Forces and potentials from energy bounds for ¹A₁, ³B₂ and ¹B₂ in CH₂⁶⁺ (isosceles triangle with apex angle 150°, R = 1 bohr)

Two electrons move in the continuum around fixed nuclei: H(1) and H(2) are each a distance R from C, at an angle of 150°, where R = 1. In atomic units Ĥ = h₁ + h₂ + 1/r₁₂, with h = −∇²/2 − 1/r_H(1) − 6/r_C − 1/r_H(2). Energies omit the nuclear repulsion, 2·6/1 + 1/1.932 ≈ 12.518. The point group is C2v, with H(1) at (0, 0.97, −0.19), C at (0, 0, 0.06) and H(2) at (0, −0.97, −0.19). In each of the sectors ¹A₁ (totally symmetric), ³B₂ (transforming like y) and ¹B₂, the levels are E₀ ≤ E₁ ≤ …, with each multiplet counted once. What does an enclosure of E₀ prove about the exact state?

Bounds are rounded outwards (lower ones and ρ down, upper ones up), and the factor 2λ + 2c − s is rounded up. Relative widths come from the printed numbers.

Certified lower bounds on the levels of h include −20.005 (1a₁), −6.848 (1b₂), −6.567 (2a₁), −6.120 (3a₁), −3.539 (2b₂) and −3.266 (3b₂). Their sums bound the levels of Ĥ, as the repulsion is positive. Bazley's projection, 1/r₁₂ ≥ (Q r₁₂ Q)⁻¹ with Q spanned by the pairs of 45 orbitals, restores part of it:

sector | some low configurations without repulsion | Bazley's E₀ ≥ | Bazley's E₁ ≥
¹A₁ | (1a₁)² −40.010, 1a₁ 2a₁ −26.572, 1a₁ 3a₁ −26.125 | −36.656 | −25.217
³B₂ | 1a₁ 1b₂ −26.853, 1a₁ 2b₂ −23.544, 1a₁ 3b₂ −23.271 | −25.554 | −22.748
¹B₂ | 1a₁ 1b₂ −26.853, 1a₁ 2b₂ −23.544, 1a₁ 3b₂ −23.271 | −25.435 | −22.731

A normalized ψ of K correlated Gaussians has λ = ⟨Ĥ⟩ and r = (Ĥ − λ)ψ. Even with half its kinetic energy, h is certified to stay above −40. So with T the electrons' kinetic energy and any s > 0, Ĥ + c ≥ (T + s)/2 for c = 80 + s/2. Given ρ ≤ E₁ and μ ≥ ⟨r|(Ĥ + c)⁻¹|r⟩, the weighted Temple inequality bounds λ − E₀ by ε = μ(ρ + c)/(ρ − λ). Where Bazley's bound on E₀ is closer, ε is the distance to that. The part χ of ψ orthogonal to the exact state lies above ρ and has ⟨χ|Ĥ − E₀|χ⟩ ≤ ε, so ‖χ‖² ≤ b = ε/(ρ − λ) and ⟨χ|T|χ⟩ ≤ τ = 2ε + (2λ + 2c − s)b. By hydrogen's inequality ⟨χ|1/r|χ⟩ ≤ ‖χ‖‖∇χ‖, its 1/r₁₂ is at most √(bτ), and its Σ1/r over both electrons twice that. For an operator A ≥ 0, √⟨A⟩ obeys the triangle inequality, so the exact mean lies between the two values (√⟨ψ|A|ψ⟩ ± √⟨χ|A|χ⟩)², once the larger is divided by 1 − b. Each step is rounded outwards, with μ covering the rounding of λ, and each ± has one more unit in its last digit for the rounding of the root before it.

¹A₁ has ρ = −25.217, s = 20 and c = 90. Some smaller bases give:

K | λ | μ | ε | b | τ | √(T in ψ) ± √τ | exact T
16 | −36.4074 | 0.00371 | 0.0215 | 0.00193 | 0.212 | 5.692 ± 0.462 | [27, 38]
32 | −36.40885 | 0.000284 | 0.00165 | 0.000148 | 0.0163 | 5.692 ± 0.129 | [30.9, 33.9]
64 | −36.4089494 | 1.60×10⁻⁵ | 0.0000927 | 8.29×10⁻⁶ | 0.000909 | 5.6919 ± 0.0303 | [32.05, 32.75]

At K = 128 (18 s), λ = −36.4089541 and μ = 2.40×10⁻⁶. Rounding up, ε = 0.0000139, b = 0.0000139/11.1919541 = 1.25×10⁻⁶, τ = 2·0.0000139 + 87.19·1.25×10⁻⁶ = 0.000137 and √(bτ) = 1.31×10⁻⁵.

A | mean in ψ | its root ± √(bound in χ) | exact mean | relative width
T | 32.39780 | 5.6919 ± 0.0119 | [32.26, 32.54] | 0.86%
1/r₁₂ | 3.438023 | 1.85419 ± 0.00363 | [3.424, 3.452] | 0.81%
Σ1/r_H(1) | 2.002998 | 1.41527 ± 0.00513 | [1.988, 2.018] | 1.5%
Σ1/r_C | 11.373130 | 3.37241 ± 0.00513 | [11.338, 11.408] | 0.62%

³B₂ has ρ = −22.748, s = 20 and c = 90. Some smaller bases give:

K | λ | μ | ε | b | τ | √(T in ψ) ± √τ | exact T
16 | −25.533 | 0.0116 | 0.021 | 0.00755 | 0.865 | 4.655 ± 0.932 | [13, 32]
32 | −25.5379 | 0.00133 | 0.0161 | 0.00578 | 0.662 | 4.655 ± 0.815 | [14, 31]
64 | −25.53845 | 9.16×10⁻⁵ | 0.00221 | 0.000792 | 0.0907 | 4.655 ± 0.303 | [18.9, 24.7]

At K = 128 (15 s), λ = −25.538482 and μ = 1.25×10⁻⁵. Rounding up, ε = 0.000302, b = 0.000302/2.790482 = 0.000109, τ = 2·0.000302 + 108.93·0.000109 = 0.0125 and √(bτ) = 0.00117.

A | mean in ψ | its root ± √(bound in χ) | exact mean | relative width
T | 21.6679 | 4.655 ± 0.113 | [20.6, 22.8] | 10%
1/r₁₂ | 1.25177 | 1.1188 ± 0.0344 | [1.17, 1.34] | 14%
Σ1/r_H(1) | 2.23891 | 1.4963 ± 0.0485 | [2.09, 2.39] | 13%
Σ1/r_C | 7.33006 | 2.7074 ± 0.0485 | [7.06, 7.60] | 7.4%

¹B₂ has ρ = −22.731, s = 20 and c = 90. Some smaller bases give:

K | λ | μ | ε | b | τ | √(T in ψ) ± √τ | exact T
16 | −25.391 | 0.0135 | 0.044 | 0.0166 | 1.91 | 4.65 ± 1.40 | [10, 38]
32 | −25.3973 | 0.00151 | 0.0377 | 0.0142 | 1.63 | 4.65 ± 1.29 | [11, 36]
64 | −25.39793 | 0.000126 | 0.00318 | 0.00120 | 0.138 | 4.652 ± 0.373 | [18.3, 25.3]

At K = 128 (19 s), λ = −25.397974 and μ = 1.56×10⁻⁵. Rounding up, ε = 0.000394, b = 0.000394/2.666974 = 0.000148, τ = 2·0.000394 + 109.21·0.000148 = 0.0170 and √(bτ) = 0.00159.

A | mean in ψ | its root ± √(bound in χ) | exact mean | relative width
T | 21.6440 | 4.652 ± 0.132 | [20.4, 22.9] | 12%
1/r₁₂ | 1.33675 | 1.1562 ± 0.0400 | [1.24, 1.44] | 15%
Σ1/r_H(1) | 2.24036 | 1.4968 ± 0.0565 | [2.07, 2.42] | 16%
Σ1/r_C | 7.31634 | 2.7049 ± 0.0565 | [7.01, 7.63] | 8.5%

The total energy E is E₀ ∈ [λ − ε, λ] plus the centres' own [12.5176, 12.5177]. The virial theorem gives the force on a uniform stretch, −R dE/dR = E + ⟨T⟩:

state | E | E + ⟨T⟩ | dE/dR | the frame tends to
¹A₁ | [−23.8914, −23.8912] | [8.3686, 8.6488] | [−8.65, −8.36] | expand
³B₂ | [−13.0212, −13.0207] | [7.5788, 9.7793] | [−9.8, −7.5] | expand
¹B₂ | [−12.8808, −12.8802] | [7.5192, 10.0198] | [−10.1, −7.5] | expand

The exact means are ordered (with overlapping ones in braces) as follows.
T: {¹B₂, ³B₂} < ¹A₁
1/r₁₂: {³B₂, ¹B₂} < ¹A₁
Σ1/r_H(1): ¹A₁ < {¹B₂, ³B₂}
Σ1/r_C: {¹B₂, ³B₂} < ¹A₁